Sums of squares for a spin-½ chain with YY, X and Z terms

Each site n ∈ ℤ has a spin ½, with Pauli matrices Xₙ, Yₙ, Zₙ, and

H = Σₙ [−YₙYₙ₊₁ − Xₙ + 1.5 Zₙ].

Bound the ground-state energy per site, e, by writing H as a constant plus squares.

Bounds are rounded outwards (lower ones down, upper ones up), but values after ≈ are rounded to the nearest. Gaps come from the printed numbers, unless stated otherwise.

Term by term, e ≥ −3.5. Anticommuting terms do better: (−Y₁Y₂ − X₁ + 1.5Z₁)² = 4.25, so e ≥ −√4.25 ≥ −2.062.

A square A†A has a nonnegative mean, and a Pauli string's lies in [−1, 1]. Write ≃ for equality once summed over translates.
A = 3 − 2X₃ + 3Z₃ − Y₃Y₄ + iY₁X₃ has A†A = 24 − 12X₃ + 18Z₃ − 6Y₃Y₄ − 6Y₁Y₃ − 2Y₁Z₃Y₄ ≃ 24 − 12X₁ + 18Z₁ − 6Y₁Y₂ − 6Y₁Y₃ − 2Y₁Z₃Y₄.
B = 12 − 6X₄ + 9Z₄ − 4Y₃Y₄ − 3Y₄Y₅ − iY₁X₃ has B†B = 287 − 144X₄ + 216Z₄ − 96Y₃Y₄ − 72Y₄Y₅ + 24Y₃Y₅ + 8Y₁Z₃Y₄ ≃ 287 − 144X₁ + 216Z₁ − 168Y₁Y₂ + 24Y₁Y₃ + 8Y₁Z₃Y₄.
The summand of H is then ≃ (1/48) A†A + (1/192) B†B − 383/192, so e ≥ −383/192 ≈ −1.9948.

Matrix-product states of bond dimension χ give e ≤ −1.94428 (χ = 2) and −1.944351 (χ = 4 to 32). From its unrounded means, the best has ⟨A†A⟩ = 1.71 and ⟨B†B⟩ = 2.85. With their weights these contribute 0.0356 + 0.0148 = 0.0504, which up to rounding is its excess over −383/192. The best product state found has −1.812500, which puts the correlation energy at about 0.131851. Gaps to −1.944351 below are fractions of that.

A semidefinite program finds the best squares built from all strings, of limited length, in a window of sites, with leftover terms of H bounded by their size:

most factors | most sites spanned | window | strings | e ≥ | gap | time
1 | 1 | 4 | 13 | −1.963 | 14% | 0.01 s
1 | 1 | 12 | 37 | −1.9507 | 4.8% | 0.02 s
2 | 2 | 4 | 40 | −1.956 | 8.8% | 0.02 s
2 | 2 | 10 | 112 | −1.94465 | 0.23% | 0.3 s
2 | 3 | 6 | 100 | −1.9463 | 1.5% | 0.2 s
3 | 3 | 4 | 112 | −1.956 | 8.8% | 0.1 s
3 | 3 | 6 | 208 | −1.9463 | 1.5% | 2 s
2 | 3 | 10 | 184 | −1.944445 | 0.071% | 2 s

So −1.944445 ≤ e ≤ −1.944351. The lower bound comes from the row (2, 3, 10), by a separate certificate that is not printed. The row (2, 2, 10) falls from −1.94465 to −1.9462 when the squares may not use Yₙ anywhere, −1.94524 without Xₙ, −1.94477 without Zₙ, −1.94472 without ZₙYₙ₊₁, −1.94472 without YₙZₙ₊₁, −1.94469 without YₙXₙ₊₁ and −1.94469 without XₙYₙ₊₁. Dropping YₙYₙ₊₁ alone widens its unrounded gap by under 3%. Other strings, which it uses no more than these, were not tested.

uncertified mean | best row's optimum | trial state
YₙYₙ₊₁ | 0.290 | 0.289
Xₙ | 0.509 | 0.509
Zₙ | −0.763 | −0.764
YₙYₙ₊₂ | 0.124 | 0.122
YₙZₙ₊₂Yₙ₊₃ | −0.022 | −0.019